Ranking 4 shapes of H₆⁵⁺

Shape I: Sites 1–6 are fixed in the xy plane at (0,0), (2,0), (4,0), (5,1), (7,1) and (9,1), with x in units of 0.9 and y in units of 0.9√3.
Shape II: Sites 1–6 are fixed in the xy plane at (0,1), (0,3), (1,0), (1,2), (2,1) and (2,3), with x in units of 0.9 and y in units of 0.9√3.
Shape III: Sites 1–6 are fixed in the xy plane at (0,1), (1,2), (2,1), (3,0), (5,0) and (6,1), with x in units of 0.9 and y in units of 0.9√3.
Shape IV: Sites 1–6 are fixed in the xy plane at (0,1), (0,3), (1,0), (1,2), (3,2) and (5,2), with x in units of 0.9 and y in units of 0.9√3.
Each site holds a proton. An electron in ℝ³ has H = −½Δ − Σ Zᵢ/rᵢ in atomic units, Zᵢ being the 6 charges and rᵢ its distances to them. How do I, II, III and IV rank by the ground energy E, and by E + U with the nuclear repulsion U?

Bounds are rounded outwards (lower ones down, upper ones up). Differences and the percentage come from the printed bounds.

First, each one's point group, its repulsion, and the upper bound from an atomic orbital exp(−Zᵢrᵢ) on the best site:
I (C₂h): U = 5/1.8 + 2/√9.72 + 2/3.6 + 3/√22.68 + 2/√42.12 + 1/√68.04 is in [5.03417, 5.03418]. Site 3 feels the potential 2/1.8 + 1/3.12 + 1/3.6 + 1/4.76 ≈ 1.92, and gives E ≤ −2.33.
II (C₂v): U = 8/1.8 + 3/√9.72 + 2/3.6 + 2/√22.68 is in [6.38221, 6.38222]. Site 4 feels the potential 4/1.8 + 1/3.12 ≈ 2.54, and gives E ≤ −2.87.
III (Cs): U = 6/1.8 + 3/√9.72 + 2/3.6 + 3/√22.68 + 1/5.4 is in [5.66626, 5.66627]. Site 3 feels the potential 3/1.8 + 1/3.12 + 1/3.6 ≈ 2.26, and gives E ≤ −2.63.
IV (Cs): U = 5/1.8 + 4/√9.72 + 2/3.6 + 4/√22.68 is in [5.45625, 5.45626]. Site 4 feels the potential 3/1.8 + 1/3.12 + 1/3.6 ≈ 2.26, and gives E ≤ −2.63.

By Lieb's monotonicity theorem, E can't fall if none of the 15 distances shrinks.
E(II) ≤ E(III): sending II's sites 1–6 to III's 1, 6, 2, 4, 3, 5 stretches R₁₂ from 3.12 to 5.4, R₁₄ from 1.8 to 3.12, R₁₆ from 3.6 to 4.76, R₂₄ from 1.8 to 3.12 and R₃₄ from 3.12 to 3.6.
E(III) ≤ E(I): sending III's sites 1–6 to I's 2, 1, 3, 4, 5, 6 stretches R₁₆ from 5.4 to 6.49, R₂₃ from 1.8 to 3.6, R₂₄ from 3.6 to 4.76, R₂₅ from 4.76 to 6.49, R₂₆ from 4.76 to 8.25, R₃₆ from 3.6 to 4.76 and 1 more.

Write E = −k²/2. Relative to −½Δ + k²/2, each k/rᵢ has the eigenvalue 1/n on the nth shell of Sturmians (hydrogen orbitals with exponent k) about its site. Raising these to 1/(N+1) past shell N can only strengthen the attraction, and dropping them only weaken it, so finite matrices enclose E (Birman–Schwinger). The table has these enclosures, and how many of the 6 pairs they order.
N | I | II | III | IV | by E | by E+U | time
2 | [−3.75, −1.53] | [−3.88, −1.98] | [−3.81, −1.74] | [−3.77, −1.67] | 0 | 0 | 0.2 s
4 | [−2.76, −2.13] | [−3.18, −2.84] | [−2.94, −2.45] | [−2.89, −2.46] | 1 | 2 | 0.1 s
6 | [−2.60, −2.41] | [−3.120, −3.060] | [−2.83, −2.72] | [−2.808, −2.726] | 5 | 6 | 0.3 s
8 | [−2.570, −2.515] | [−3.111, −3.090] | [−2.809, −2.778] | [−2.794, −2.767] | 5 | 6 | 0.9 s
10 | [−2.562, −2.538] | [−3.1069, −3.0970] | [−2.805, −2.790] | [−2.790, −2.776] | 5 | 6 | 2.7 s

N = 10 leaves open III/IV in E. The ground state is invariant under its point group, and the same shells give a floor ρ under the second invariant level. So an invariant Gaussian trial function with variance σ² has Temple's E ≥ ⟨H⟩ − σ²/(ρ − ⟨H⟩).
III: 492 functions (26 s) give E ≤ ⟨H⟩ ≤ −2.799090 and σ² ≤ 5.62×10⁻⁵; with ρ = −2.49, E(III) ≥ −2.799090 − 5.62×10⁻⁵/0.30909 ≥ −2.79928.
IV: 492 functions (25 s) give E ≤ ⟨H⟩ ≤ −2.785020 and σ² ≤ 5.11×10⁻⁵; with ρ = −2.36, E(IV) ≥ −2.785020 − 5.11×10⁻⁵/0.42502 ≥ −2.78515.

With the best bounds above, the differences in E are III − II in [0.297, 0.308], IV − III in [0.01394, 0.01426] and I − IV in [0.223, 0.248]. So II < III < IV < I. The widest enclosure is 4.5% of the least difference between II and I, 0.535. The differences in E + U are IV − I in [0.174, 0.200], III − IV in [0.19574, 0.19608] and II − III in [0.408, 0.419]. So I < IV < III < II.